A particle in a polyomino of 15 squares with two partitions

· A B C ·
· D E F ·
G H I J ·
K L M N O

A to O are unit squares. Walls of zero thickness stand between E and I and between J and N. Bound the lowest eigenvalue λ of the continuum −∇² in the lettered region, with ψ = 0 on its walls. How much does λ rise when one square is removed?

Bounds, including those on each rise, are rounded outwards (lower ones down, upper ones up). Gaps and rises come from the printed bounds.

Enlarging the region lowers λ, so the enclosing 5×4 box gives λ ≥ π²(1/25 + 1/16) ≥ 1.011. Rounding it into a disc of the same area 15 also lowers it (Faber–Krahn), so λ ≥ 2.4048²π/15 ≥ 1.211. Along a wall-to-wall chord of length ℓ, the kinetic energy is at least π²/ℓ² per unit probability. Summed over the axis-parallel chords through a point, 1/ℓ² is 1/25 + 1/16 = 41/400 in L; 1/16 + 1/16 = 1/8 in H; 1/16 + 1/9 = 25/144 in A, D and J; 1/9 + 1/9 = 2/9 in C and F; 1/25 + 1/4 = 29/100 in K and M; 1/16 + 1/4 = 5/16 in G and I; and no less in B, E, N and O. So λ ≥ 41π²/400 ≥ 1.011.

The inscribed 3×2 rectangle ABCDEF gives λ ≤ 13π²/36 ≤ 3.565. A better trial state mixes the normalized ground states of three rectangles, each extended by zero: u₁ on ABCDEF (3×2, level 3.565), u₂ on GHIKLM (3×2, level 3.565) and u₃ on ADHL (1×4, level 10.49). Where they overlap, (∫uᵢuⱼ, ∫∇uᵢ·∇uⱼ) is (0.214, 0.369) for u₁u₃; (0.429, 0.737) for u₂u₃. These are rounded to the safe side, and ψ = 4u₁ + 10u₂ + u₃ has ∫ψ² ≥ 127.292 and ∫|∇ψ|² ≤ 441.722, so λ ≤ 3.471.

Hersch's method gives each shared edge its own number p, and adds p∫ψ² over that edge to the energy on one side and −p∫ψ² on the other, which changes nothing in total. Each square then separates into intervals with these Robin coefficients at their ends (∞ at walls), and λ is at least the lowest square's level. The table gives each interval's two coefficients and its ground state, with rounded constants and coordinates measured within the square, and adds up the exact levels, each rounded down.

square | x ends: ground state | y ends: ground state | level ≥
A | (∞, −0.6): sin(1.05x) | (−0.4, ∞): sin(1.26(1−y)) | 1.108 + 1.598 = 2.706
B | (0.6, 0.8): cos(1.12x − 0.49) | (−0.5, ∞): sin(1.17(1−y)) | 1.244 + 1.358 = 2.602
C | (−0.8, ∞): sin(0.759(1−x)) | (−0.2, ∞): sin(1.43(1−y)) | 0.576 + 2.050 = 2.626
D | (∞, 0.7): sin(1.92x) | (−0.9, 0.4): cosh(1.01(1−y) + 0.42) | 3.687 − 1.020 = 2.667
E | (−0.7, 0.1): cosh(0.909(1−x) + 0.11) | (∞, 0.5): sin(1.84y) | −0.827 + 3.373 = 2.546
F | (−0.1, ∞): sin(1.50(1−x)) | (0.1, 0.2): cos(0.539y − 0.18) | 2.263 + 0.290 = 2.553
G | (∞, −1.2): sinh(0.790x) | (0.4, ∞): sin(1.79(1−y)) | −0.625 + 3.206 = 2.581
H | (1.2, 0.8): cos(1.30x − 0.75) | (0.2, 0.9): cos(0.959y − 0.21) | 1.685 + 0.919 = 2.604
I | (−0.8, 0.9): sinh(0.775(1−x) + 1.3) | (0.4, ∞): sin(1.79(1−y)) | −0.601 + 3.206 = 2.605
J | (−0.9, ∞): sin(0.542(1−x)) | (∞, −0.1): sin(1.50y) | 0.294 + 2.263 = 2.557
K | (∞, −0.6): sin(1.05x) | (∞, −0.4): sin(1.26y) | 1.108 + 1.598 = 2.706
L | (0.6, 0.2): cos(0.848x − 0.62) | (∞, −0.2): sin(1.43y) | 0.718 + 2.050 = 2.768
M | (−0.2, 2.7): sin(1.02(1−x) + 0.36) | (∞, −0.4): sin(1.26y) | 1.033 + 1.598 = 2.631
N | (−2.7, 2.7): exp(−2.7x) | (∞, ∞): sin(πy) | −7.290 + 9.869 = 2.579
O | (−2.7, ∞): sinh(2.67(1−x)) | (∞, ∞): sin(πy) | −7.153 + 9.869 = 2.716

Hence λ ≥ 2.546, set by E. Subdividing tightens this. Each row below uses the optimal p on its grid for the lower bound, and Rayleigh–Ritz with piecewise biquadratic functions for the upper one. Graded parts grow as 1:3:5:… from both ends.

parts per side | numbers p | functions | lower | upper | gap/upper | time
1 | 19 | 38 | 2.632 | 3.135 | 16% | 8 ms
2 equal | 98 | 196 | 2.806 | 3.081 | 8.9% | 20 ms
4 equal | 436 | 872 | 2.912 | 3.053 | 4.6% | 50 ms
8 equal | 1832 | 3664 | 2.969 | 3.040 | 2.3% | 0.2 s
8 graded | 1832 | 3664 | 2.999 | 3.031 | 1.1% | 0.2 s
16 graded | 7504 | 15008 | 3.0181 | 3.0277 | 0.32% | 1.0 s

The certificate's 2.546 closes 73% of the gap between Faber–Krahn's 1.211 and the upper bound 3.0277.

Removing a square can only raise λ. The same method encloses the new level, here for seven of the squares, favouring the well-occupied ones, beside the (uncertified) probability that each held before. Rises are measured from [3.0181, 3.0277].

removed | probability | lower | upper | rise
E | 5.6% | 3.130 | 3.139 | 3.3% to 4.1%
F | 1.8% | 3.072 | 3.086 | 1.4% to 2.3%
H | 29% | 3.462 | 3.467 | 14% to 15%
I | 11% | 3.392 | 3.397 | 12% to 13%
K | 5.3% | 3.310 | 3.323 | 9.3% to 11%
L | 19% | 3.360 | 3.368 | 10% to 12%
M, which cuts off NO | 8.8% | 3.340 | 3.350 | 10% to 11%